Bounds on ground-state correlations in the site-dependent Hubbard model on a branched chain with five sites per cell at n = 1

Spin-½ electrons move on an infinite one-dimensional lattice with sites A, B, C, D and E in each cell. Each cell's bonds, with the far end's cell offset in brackets, are of three types:
  α: A–C, A–D
  β: B–E
  γ: D–E, E–C(1)
Coordination numbers are 2 for A, C and D, 1 for B, and 3 for E.

  H = −Σ_bonds t T_ij + Σ_sites (U/2) q_i²,

with T_ij = Σ_σ (c†_iσ c_jσ + h.c.) and q_i = n_i − 1. Here t = 1; U = −2 on A and E; U = 4 on B, C and D. There is n = 1 electron per site, and e is the ground-state energy per site. What can be proved about ⟨q(C0)²⟩ and ⟨S(B0)·S(E0)⟩, with S_i the spin at i, and about other local means, in any ground state averaged over the translations and point symmetries of H? Sites are named by position, so B1 is site B of cell 1.

Bounds and proved ranges are rounded outwards (lower ends down, upper ends up). Percentages and ratios come from the printed numbers.

Averaging also over spin rotations and the particle–hole symmetry changes none of the means bounded here. The state's expectation values (moments) have the given density, and obey four more kinds of constraint. Minimizing and maximizing a mean over all symmetric moments that do so is a semidefinite program, whose dual certifies the range.

Positivity: ⟨O†O⟩ ≥ 0 for every O on one bond, and for all linear combinations of the following. Operators are taken from windows: those of radius 0 to 3, counted in bonds, around the sites A0 C0 hold 2, 4, 7 and 10 sites. The largest supplies c_i; b_i. That of radius 2 supplies S_i; {n_i, n_i²}; c_i c_i; c†_i c_j; c_i c_j; q_i c_j; S_i c_j; c†_i c_j c_j; S_i S_j; S_i c_l. Here a pair i, j is a bond; l is two bonds from i; b_iσ = (2n_i,−σ − 1)c_iσ. Adjoints and all spin components are included. These involve 785 moments and give e ≥ −1.0224.

Energy: a ground state lies below every trial state. Uncorrelated sites, filled at random so as to minimize just the on-site terms, have energy −0.4. A Hartree–Fock state (local spins up to 0.39, a net spin of 0.10 per site) gives e ≤ −0.9086. Matrix-product states of bond dimension 16, 40 and 100 give e ≤ −0.9844, −0.9864 and −0.9866, the last with Sᶻ = 1/2 per cell. So the moments' energy is held below −0.9866.

Stationarity: ⟨[H, O]⟩ = 0 for every number-conserving O. A search among O of low degree gave 41 independent equations with no new moments, raising the bound to −1.0208. Of six simple examples, the three most violated without stationarity follow. We write P_ij = c†_i↑ c†_i↓ c_j↓ c_j↑ + h.c., X_ij = Σ_σ (c†_iσ c_jσ + h.c.)(n_i,−σ − ½), Y_ij = Σ_σ (c†_iσ c_jσ + h.c.)(n_i,−σ − n_j,−σ)², S_ij = ½ c†_i σ c_j + h.c. (σ being the Pauli matrices) and R_kij = c†_k↑ c†_k↓ (c_i↓ c_j↑ + c_j↓ c_i↑) + h.c.
O = Σ_σ (n_i,−σ − ½) c†_iσ c_jσ − h.c., with i = C1, j = A1, gives after merging equivalent terms
  −1 + 2⟨q(C1)²⟩ + 1.5⟨T(A1,C1)⟩ − ⟨q(A1) q(C1)⟩ + 4⟨S(A1)·S(C1)⟩ + 2⟨P(A1,C1)⟩ − ⟨Y(A1,C1)⟩ + ⟨X(C1,D1)⟩ − 0.5⟨q(C1) T(E0,A1)⟩ + 2⟨S(C1)·S(E0,A1)⟩ + ⟨R(C1,E0,A1)⟩ = 0.
From the best trial state's unrounded means these terms are about −1.00, 0.62, 1.80, 0.16, −0.71, 0.32, −0.86, 0.07, 0.12, −0.75 and 0.23, which cancel to two decimals. Without stationarity, the moments found at the lowest and highest ⟨q(C0)²⟩ make it −0.90 and 0.83.
O = Σ_σ (n_i,−σ − ½) c†_iσ c_jσ − h.c., with i = D0, j = E0, gives after merging equivalent terms
  −1 + 2⟨q(D0)²⟩ + ⟨X(D0,B0)⟩ + 1.5⟨T(D0,E0)⟩ − ⟨q(D0) q(E0)⟩ + 4⟨S(D0)·S(E0)⟩ + 2⟨P(D0,E0)⟩ − ⟨Y(D0,E0)⟩ + ⟨X(D0,C1)⟩ − 0.5⟨q(D0) T(A0,E0)⟩ + 2⟨S(D0)·S(A0,E0)⟩ + ⟨R(D0,A0,E0)⟩ = 0.
From the best trial state's unrounded means these terms are about −1.00, 0.62, 0.04, 1.53, 0.12, −0.51, 0.23, −0.67, 0.04, 0.12, −0.75 and 0.23, which cancel to two decimals. Without stationarity, the moments found at the lowest and highest ⟨q(C0)²⟩ make it −0.81 and 0.80.
O = Σ_σ (n_i,−σ − ½) c†_iσ c_jσ − h.c., with i = A1, j = C1, gives after merging equivalent terms
  −1 + 2⟨q(A1)²⟩ − 1.5⟨T(A1,C1)⟩ − ⟨q(A1) q(C1)⟩ + 4⟨S(A1)·S(C1)⟩ + 2⟨P(A1,C1)⟩ + 2⟨Y(A1,C1)⟩ + ⟨X(A1,E0)⟩ − 0.5⟨q(A1) T(C1,D1)⟩ + 2⟨S(A1)·S(C1,D1)⟩ + ⟨R(A1,C1,D1)⟩ = 0.
From the best trial state's unrounded means these terms are about −1.0000, 1.0904, −1.7966, 0.1615, −0.7149, 0.3230, 1.7137, −0.0375, 0.2240, −0.4116 and 0.4480, which cancel to four decimals. Without stationarity, the moments found at the lowest and highest ⟨q(C0)²⟩ make it −0.20 and 0.36.

Stability: the state is a ground state of H − μN for some chemical potential μ, so ⟨O†[H − μN, O]⟩ ≥ 0. This is imposed for linear combinations of one-site operators from the window of radius 2. Particle–hole symmetry allows μ = 0, so they may add or remove particles. For Hermitian O it is the sum rule ⟨[O, [H, O]]⟩ ≥ 0:
  O = q(C1) gives ⟨T(A1,C1)⟩ + ⟨T(E0,C1)⟩ ≥ 0.

The table has the proved ranges as constraints are added, and then as some are weakened again.
constraints | ⟨q(C0)²⟩ | ⟨S(B0)·S(E0)⟩ | seconds
single bonds and energy | 0.056 to 0.827 | −0.720 to 0.228 | <0.1
positivity and energy | 0.185 to 0.423 | −0.353 to 0.039 | 2
+ stationarity | 0.243 to 0.362 | −0.291 to 0.009 | 2
+ stability | 0.243 to 0.358 | −0.291 to 0.009 | 2
all four, with the mean-field ceiling −0.9086 | 0.184 to 0.381 | −0.368 to 0.103 | 3
no energy ceiling | 0.053 to 0.381 | −0.394 to 0.120 | 3
no energy ceiling and no stability | 0.000 to 1.000 | −0.413 to 0.250 | 2
For ⟨q(C0)²⟩, stationarity narrows the range by 50%, and stability then narrows it by 3.4%. With no ceiling it is 2.9 times as wide, and there stability cuts 67% of the range. For ⟨S(B0)·S(E0)⟩, stationarity narrows the range by 23%. With no ceiling it is 1.7 times as wide, and there stability cuts 22% of the range.

With all constraints, the proved ranges are these, beside uncertified values.
mean | bonds apart | proved range | best trial state | mean field
⟨q(C0)²⟩ | 0 | 0.243 to 0.358 | 0.308 | 0.432
⟨q(B0)²⟩ | 0 | 0.057 to 0.256 | 0.161 | 0.203
⟨q(A0)²⟩ | 0 | 0.446 to 0.719 | 0.545 | 0.469
⟨q(E0)²⟩ | 0 | 0.450 to 0.673 | 0.536 | 0.466
⟨T(B0,E0)⟩ | 1 | 0.457 to 1.340 | 0.966 | 1.042
⟨T(A0,C0)⟩ | 1 | 0.966 to 1.295 | 1.198 | 1.282
⟨T(D0,E0)⟩ | 1 | 0.846 to 1.221 | 1.023 | 1.067
⟨S(B0)·S(E0)⟩ | 1 | −0.291 to 0.009 | −0.163 | −0.152
⟨S(A0)·S(C0)⟩ | 1 | −0.237 to −0.085 | −0.179 | −0.177
⟨S(D0)·S(E0)⟩ | 1 | −0.199 to −0.049 | −0.129 | −0.131
⟨S(D0)·S(C1)⟩ | 2 | −0.319 to 0.146 | 0.0003 | 0.035
⟨S(C0)·S(D0)⟩ | 2 | −0.286 to 0.137 | −0.010 | 0.039
⟨q(D0) q(E0)⟩ | 1 | −0.209 to −0.033 | −0.116 | −0.142
⟨q(A0) q(C0)⟩ | 1 | −0.237 to −0.064 | −0.161 | −0.206
⟨q(B0) q(E0)⟩ | 1 | −0.207 to −0.011 | −0.114 | −0.136
⟨q(D0) q(C1)⟩ | 2 | −0.097 to 0.102 | 0.0003 | −0.004

The sign of the spin correlation is antiferromagnetic for ⟨S(A0)·S(C0)⟩ and ⟨S(D0)·S(E0)⟩, and left open for ⟨S(B0)·S(E0)⟩, ⟨S(D0)·S(C1)⟩ and ⟨S(C0)·S(D0)⟩. The ranges prove, for instance, ⟨q(A0)²⟩ > ⟨q(C0)²⟩, ⟨q(A0)²⟩ > ⟨q(B0)²⟩, ⟨q(E0)²⟩ > ⟨q(C0)²⟩ and ⟨q(E0)²⟩ > ⟨q(B0)²⟩. They exclude the mean-field value of ⟨q(C0)²⟩. The energy itself is known to 5.8% of the 0.5866 gained over the uncorrelated sites: −1.0208 ≤ e ≤ −0.9866.